BN¹¹⁺ at a bond length of 0.6, lowest π state: a short moment bootstrap, with its complete proof

An electron moves around two fixed nuclei on the z axis: A, of charge 7, at z = −0.3, and B, of charge 5, at z = 0.3. Its distances are a from A and b from B. E is the lowest level with angular momentum 1 about the z axis. In atomic units, without the constant Coulomb energy between A and B,
  H = −∇²/2 + V, with V = −7/a − 5/b.
A large variational calculation gives a computed E, which guides the searches but is not used in the proofs. The task is to bound E from both sides without a basis set, by a proof that can be checked by hand.

Use the prolate spheroidal coordinates λ = 5(a + b)/3 and μ = 5(a − b)/3, and let p = λ² − μ², so that λ ≥ 1, −1 ≤ μ ≤ 1 and V = 20μ/(3p) − 40λ/p. The lowest state is unique and has no nodes beyond those that its symmetry forces, so it is χ times a function of λ and μ, where χ = x + iy. As ∇²χ = 0, ∇²(χf) = χΔf, where Δf = ∇²f + 2∇χ·∇f/χ. Then
  |∇λ|² = 100(λ² − 1)/(9p), |∇μ|² = 100(1 − μ²)/(9p), ∇λ·∇μ = 0, Δλ = 400λ/(9p), Δμ = −400μ/(9p).

Let ψ be the lowest state, ⟨X⟩ the mean of X with weight |ψ|², and g = ∇ ln(ψ/χ). For any function f, ⟨f(H − E)⟩ = 0, which after integrating by parts reads
  ⟨f|g|²/2 + f(V − E) − Δf/4⟩ = 0.
For any vector field Y, integrating by parts gives
  ⟨Y·g + div Y/2⟩ = 0,
where div includes the weight |χ|², so that div(h∇v) = ∇h·∇v + hΔv. Here Y and ∇f must stay bounded near the charges, have no jumps, and grow at most like a power, so that no boundary term is left. The bootstrap keeps a few of these identities, forgets that they come from a wave function, and allows any probability distribution of the configuration and of g that satisfies them. The bound is the lowest energy of any allowed distribution. An identity that this distribution already satisfies can't improve it alone. One that it violates may not either, if other distributions tie with it. To prove a bound, add the identities with multipliers, so that f and Y become sums. Completing the square in g gives
  ⟨f(V − E) − Δf/4 + div Y/2 − |Y|²/(2f)⟩ ≤ 0, provided that f ≥ 0.
So if the function in these brackets is nowhere negative with E₀ in place of E, then (E − E₀)⟨f⟩ ≥ 0, and E ≥ E₀. “Proved” means that this was verified rigorously for all configurations by Bernstein subdivision. Proved bounds are rounded outwards, the window comes from the printed bounds, and its percentage is rounded up. Limits are for ε → 0⁺, and a vanishing probability can still add to a mean that is large there. The distributions are rounded, so they meet even the kept identities only to within about 3% of their terms.

Each round scans a list of 12 simple identities for single additions, taking each f with its matching Y. It also looks for groups, by adding all the identities up to some degree and, if they gain, dropping the least useful in turn. It sets aside additions that gain too little, are numerically doubtful, or would bring more than 6 new identities or 9 in all. Of the rest it keeps the one with the largest estimate of ln(old gap/new gap)/(n + 1), even if another has a better bound. Here n is the number of identities added, and the gap is to the computed E. Any other additions shown are picked afterwards, and only if their bounds are worse and don't nearly tie. The tests on the distributions also come afterwards, and play no part in the choice.

Start with (1) and (2):
  (1) f = 1: ⟨|g|²⟩/2 + 20⟨μ/p⟩/3 − 40⟨λ/p⟩ − E = 0.
  (2) Y = ∇λ: ⟨∇λ·g⟩ + 200⟨λ/p⟩/9 = 0.
With f = 1 and Y = 2.1∇λ, E ≥ −24.5 is proved.
The allowed distribution with the lowest energy is about this one (computed), which no wave function has:
  probability 1 at λ = 1/ε + 1, μ = 0 (far away, in the midplane), with g = −2.1∇λ
  probability 2.1ε at λ = 1, μ = ε − 1 (at A), with g = −2.1∇λ

Round 1. Some of the candidate identities, tested on this distribution with E = −24.5:
  (3) f = λ: ⟨λ|g|²⟩/2 − 100⟨λ/p⟩/9 − 40⟨λ²/p⟩ + 20⟨λμ/p⟩/3 − E⟨λ⟩ = 0.
    Here the left side tends to +∞.
  (4) Y = λ∇λ: ⟨λ∇λ·g⟩ + 250⟨λ²/p⟩/9 − 50⟨1/p⟩/9 = 0.
    Here the left side tends to −∞.
  (5) Y = μ∇λ: ⟨μ∇λ·g⟩ + 200⟨λμ/p⟩/9 = 0.
    Here the left side is 0 − 23.3 ≈ −23.3.
  (6) Y = λ∇μ: ⟨λ∇μ·g⟩ − 200⟨λμ/p⟩/9 = 0.
    Here the left side is 0 + 23.3 ≈ 23.3.
  (7) Y = μ∇μ: ⟨μ∇μ·g⟩ + 50⟨1/p⟩/9 − 250⟨μ²/p⟩/9 = 0.
    Here the left side is 0 + 5.8 − 29.2 ≈ −23.4.
  (8) f = μ: ⟨μ|g|²⟩/2 + 100⟨μ/p⟩/9 − 40⟨λμ/p⟩ + 20⟨μ²/p⟩/3 − E⟨μ⟩ = 0.
    Here the left side is 0 − 11.7 + 42.0 + 7.0 + 0 ≈ 37.3.
Adding identities to those kept so far would give (computed):
  (3) and (4): E ≥ −22.2
  (5): no gain (meaning under about 1% of what is left to gain)
  (6): E ≥ −19.9
  (7): E ≥ −14.3
  (5) and (8): E ≥ −20.9
Keep (7). With f = 1 and Y = 1.5∇λ − 0.8μ∇μ, E ≥ −14.35 is proved.
The allowed distribution with the lowest energy is about this one (computed), which no wave function has:
  probability 1 at λ = 1.87, μ = −0.51 (0.41 from A), with g = −1.5∇λ − 0.41∇μ

Round 2. Some of the candidate identities, tested on this distribution with E = −14.35:
  (9) Y = ∇μ: ⟨∇μ·g⟩ − 200⟨μ/p⟩/9 = 0.
    Here the left side is −1.04 + 3.50 ≈ 2.46.
  (6) as above.
    Here the left side is −1.95 + 6.55 ≈ 4.60.
  (8) as above.
    Here the left side is −5.0 − 1.8 + 11.8 + 0.5 − 7.3 ≈ −1.8.
  (5) as above.
    Here the left side is 6.56 − 6.55 ≈ 0.01.
Adding identities to those kept so far would give (computed):
  (9): E ≥ −13.56
  (6): E ≥ −13.64
  (5) and (8): E ≥ −13.78
Keep (9). The optimum is near f = 1 and Y = 1.44∇λ + (0.351 − 0.496μ)∇μ.
The search goes on, and adds identities in three more rounds. A short proof is then sought for each round in turn, from the last back, and this is the latest round that gives one. The best bound proved along the way, by Bernstein subdivision, is E ≥ −13.304, with f = 1 − 0.041λ + 0.009λ² and Y = (1.2731 + 0.042λ)∇λ + (0.334 − 0.46μ − 0.07μ²)∇μ.

For a short proof, settle for E₀ = −13.6. Try larger and larger scales for the multipliers, rounding them to whole numbers one at a time and optimizing the rest again. The shortest proof found has f = 45 and Y = 65∇λ + (16 − 23μ)∇μ. Then
  Δf = 0
  div Y = −100(23 − 260λ + 64μ − 115μ²)/(9p)
  |Y|² = 422500(λ² − 1)/(9p) + 100(1 − μ²)(16 − 23μ)²/(9p)
  U = f(V − E₀) − Δf/4 + div Y/2 = 2(2754p − 25(23 + 64λ + 10μ − 115μ²))/(9p)
No term of f is negative, so it remains to show that 2fU ≥ |Y|². Multiply by D = 9(λ² − μ²), which is positive:
  2DU = −2300 − 6400λ − 1000μ + 11016λ² + 484μ²
  D|Y|² = −396900 − 73600μ + 422500λ² + 27300μ² + 73600μ³ − 52900μ⁴
  N = D(2fU − |Y|²) = 293400 − 288000λ + 28600μ + 73220λ² − 5520μ² − 73600μ³ + 52900μ⁴
N/(Df²) is lowest near λ = 2, μ = −0.33, so try simple squares, including some that are small there, along with factors that can't be negative in any configuration, and choose among them by linear programming:
  N = 70780(2 − λ)² + 5295(1 + 3μ)²(1 − μ)² + 1175(1 + 3μ)²(1 − μ) + 2440(λ − 1)² + 515(1 + μ)³ + 855 + 5245μ⁴
In the final forms, every term is a product of squares and of factors that are nonnegative in the allowed ranges, so N ≥ 0 everywhere, and E ≥ −13.6.

For an upper bound, try ψ = χP exp(−S), with S = αλ and P a polynomial. With the parameters optimized (computed), a constant polynomial gives −13.066.
For one more term in it, 10 candidates are tried. The best, and a few of those that do clearly worse, would give:
  μ⁴: −13.099
  μ²: −13.111
  μ: −13.201
Keep μ.
The other nine are tried for the next term, and are listed in the same way:
  λμ²: −13.255
  λμ: −13.201
  μ²: −13.264
Keep μ².

Take S = 10λ/7 and P = 10 − 4μ + 3μ². By the variational principle E ≤ ⟨WP² + |∇P|²/2⟩/⟨P²⟩, where ⟨X⟩ is now the mean of X with weight |χ|² exp(−2S). Here
  W = V + ΔS/2 − |∇S|²/2 = 20(250 − 182λ + 147μ − 250λ²)/(441p)
  P² = 100 − 80μ + 76μ² − 24μ³ + 9μ⁴
  |∇P|²/2 = 200(4 − 12μ + 5μ² + 12μ³ − 9μ⁴)/(9p)
The volume element times |χ|² is proportional to (1 − μ²)(λ² − 1)(λ² − μ²), with μ from −1 to 1 and λ from 1 to ∞. Every integrand is then a polynomial times exp(−kλ), and the integrals Aₙ of λⁿ exp(−kλ) obey Aₙ = A₀ + nAₙ₋₁/k.
With the exact means, ⟨P²⟩ ≈ 114.838 and ⟨WP² + |∇P|²/2⟩ ≈ −1523.11, which proves E ≤ −13.263.

Together, −13.6 ≤ E ≤ −13.263, a window of 0.337. The continuum for this symmetry starts at 0, so the state is bound, and the window is at most 2.6% of its binding energy.